Beyond T2 with three-electron density matrices: HAsS, (8e, 7o)

The model geometry is Cs, with these bond lengths in Å: As–S 2.04; As–H 1.55. Angle: H–As–S 101°. H is the Coulomb Hamiltonian of 8 electrons in the 7 natural orbitals of a ¹A′ CASSCF/cc-pVDZ solution, with 21 inner orbitals (16 a′, 5 a″) kept full. This finite model is defined by its integrals in double precision, and its lower bounds say nothing about the continuum.

Orbitals (Cs labels; main atomic weights):
1 (a′): mainly s; As 4s 73%, S 3p 17%
2 (a′): σ(As–S, As–H); As 4p 55%, S 3p 28%
3 (a′): σ(As–S, As–H); As 4p 38%, H 1s 33%
4 (a″): π(As–S); S 3p 59%, As 4p 40%
5 (a″): π*(As–S); As 4p 59%, S 3p 40%
6 (a′): σ*(As–S); As 4p 54%, S 3p 23%
7 (a′): σ*(As–H); As 4p 35%, H 1s 35%

The determinant Φ with occupations |2222000⟩ lies at −2632.2659 hartree. E is H's lowest singlet eigenvalue, in millihartree (mEh) from there, and −E will be called the correlation energy. How much of the gap that the two-electron conditions leave do the four three-electron conditions close, and which of them matter?

Energy bounds are rounded outwards (lower ones down, upper ones up). The gaps and percentages that follow come from the printed numbers, except the last sentence's shares, which are rounded to add up to 100%.

⟨H⟩ is linear in the one- and two-electron density matrices (the moments), so its minimum under conditions that every state obeys is a lower bound, here certified in interval arithmetic. The minimizing moments are called the optimum. With annihilators a, occupations n = a†a and their total N, ⟨B†B⟩ ≥ 0 for any linear combination B of monomials aa (D), a†a† (Q) or a†a (G). For aaa (T1) or a†aa (T2), the three-electron terms cancel in ⟨B†B + BB†⟩ ≥ 0. The moments are spin-invariant, and obey the sum rules ⟨X(N − 8)⟩ = ⟨XS_z⟩ = 0 for X = 1 or a†a.

Full CI (260 ¹A′ functions) gives a state Ψ with the leading weights |2222000⟩ 0.913, |2220200⟩ 0.043, |2211110⟩ 0.0060, |2121110⟩ 0.0056, |2112011⟩ 0.0055, |2202002⟩ 0.0036. Ψ proves E ≤ −73.1542 and is numerically exact, so a lower bound's gap to that is its own slack. With two-electron moments alone:
conditions | E ≥ | gap | gap over −E | seconds
DQG | −81.49 | 8.3358 | 11% | 0.2
DQG+T1 | −76.77 | 3.6158 | 4.9% | 0.4
DQG+T1+T2 | −73.398 | 0.2438 | 0.33% | 2.2

T1 and T2 each ask only that a sum of two squares be positive. With three-electron moments as further unknowns, each square can be held positive alone: ⟨B†B⟩ ≥ 0 for B of type aaa (D3) and a†a†a† (Q3), which add up to T1, and a†aa (E3) and a†a†a (F3), which add up to T2. The sum rules, now also with X = a†a†aa, tie the 56 electron triples to the 28 pairs. The unknowns grow from 365 to 3,903, and the new conditions are matrices of these sizes, by spatial symmetry.
operators | a′ | a″
D3, Q3, spin 1/2 | 60 | 52
D3, Q3, spin 3/2 | 15 | 20
E3, F3, spin 1/2 | 185 | 158
E3, F3, spin 3/2 | 75 | 72

Each line below adds some of them to DQG+T1+T2. An eigenvalue is the least value of a condition's mean square over B with coefficients of norm 1, and the last column has those below −10⁻⁵ of the conditions left out, at the optimum found. That optimum is uncertified. Its three-electron moments do not enter ⟨H⟩ and need not be unique, so one violated inequality can sometimes be mended at no cost, even where the whole condition cannot.
added | E ≥ | gap over −E | share of the DQG+T1+T2 gap closed | seconds | eigenvalues
D3 and Q3 | −73.397 | 0.33% | 0.4% | 55 | E3 −0.0026, F3 −0.0026
E3 | −73.2523 | 0.13% | 60% | 55 | Q3 −0.00087, F3 −0.0012
F3 | −73.1938 | 0.054% | 84% | 65 | D3 −0.00077, Q3 −0.00003, E3 −0.0011
E3 and F3 | −73.1653 | 0.015% | 95% | 73 | Q3 −0.00002
all four | −73.1640 | 0.013% | 96% | 65 | –

With D3 and Q3, the optimum violates F3, for example on orbitals 1 [mainly s], 2 [σ(As–S, As–H)], 5 [π*(As–S)] and 7 [σ*(As–H)]. Take B₁ = a†₅↑a†₇↑a₂↓, B₂ = a†₁↑a†₇↑a₅↓ and B₃ = a†₁↑a†₅↑a₇↓.
rounded mean of | Ψ | optimum
B₁†B₁ = n₂↓(1−n₅↑)(1−n₇↑) = n₂↓ − n₂↓n₅↑ − n₂↓n₇↑ + n₂↓n₅↑n₇↑ | 0.92367 | 0.92323
B₂†B₂ = (1−n₁↑)n₅↓(1−n₇↑) | 0.00246 | 0.00231
B₃†B₃ = (1−n₁↑)(1−n₅↑)n₇↓ | 0.00058 | 0.00037
B₁†B₂ = −(1−n₇↑)a†₁↑a†₂↓a₅↓a₅↑ | −0.01680 | −0.01683
B₁†B₃ = (1−n₅↑)a†₁↑a†₂↓a₇↓a₇↑ | −0.01258 | −0.01337
B₂†B₃ = −(1−n₁↑)a†₅↑a†₅↓a₇↓a₇↑ | −0.00057 | −0.00067
For B = B₁ + 13B₂ + 31B₃, the last column gives ⟨B†B⟩ = 0.92323 + 169×0.00231 + 961×0.00037 − 26×0.01683 − 62×0.01337 − 806×0.00067 = −0.13735, against 0.22061 in Ψ. T2 lets this pass, because the optimum's ⟨BB†⟩ is about 49, which makes up for it. Imposing this 3×3 block alone gains next to nothing.

With E3, the optimum violates F3, for example on orbitals 1 [mainly s] and 2, 3 [σ(As–S, As–H)]. For B = a†₁↑a†₂↑a₃↓, B†B = (1−n₁↑)(1−n₂↑)n₃↓ = n₃↓ − n₁↑n₃↓ − n₂↑n₃↓ + n₁↑n₂↑n₃↓ has the mean 0.00006 in Ψ, but −0.00017 in that optimum. T2 lets this pass, because the optimum's ⟨BB†⟩ is about 0.011, which makes up for it. Imposing this inequality alone gains next to nothing.

The optima can be compared with Ψ. In this selection, n with no arrow counts both spins, and S is an orbital's spin.
rounded mean of | Ψ | all four | DQG+T1+T2 | DQG
n₁ | 1.990 | 1.990 | 1.989 | 1.981
n₂ | 1.970 | 1.970 | 1.970 | 1.962
n₃ | 1.968 | 1.968 | 1.968 | 1.964
n₄ | 1.892 | 1.892 | 1.892 | 1.881
n₅ | 0.114 | 0.114 | 0.114 | 0.137
n₆ | 0.034 | 0.034 | 0.034 | 0.041
n₇ | 0.032 | 0.032 | 0.033 | 0.034
a†₅↑a†₅↓a₄↓a₄↑ | −0.203 | −0.203 | −0.203 | −0.213
a†₇↑a†₇↓a₃↓a₃↑ | −0.062 | −0.062 | −0.062 | −0.071
a†₆↑a†₆↓a₃↓a₃↑ | −0.051 | −0.051 | −0.052 | −0.065
S₄·S₅ | −0.010 | −0.010 | −0.010 | −0.007
S₂·S₃ | −0.006 | −0.006 | −0.007 | −0.004

So −73.1640 ≤ E ≤ −73.1542. The three-electron conditions divide the gap by about 0.2438/0.0098 = 25, for 30 times the run time. What is left is the sum of the certificate's squares in Ψ. In the one found, before rounding, F3 holds 54%, E3 holds 39% and Q3 holds 7%.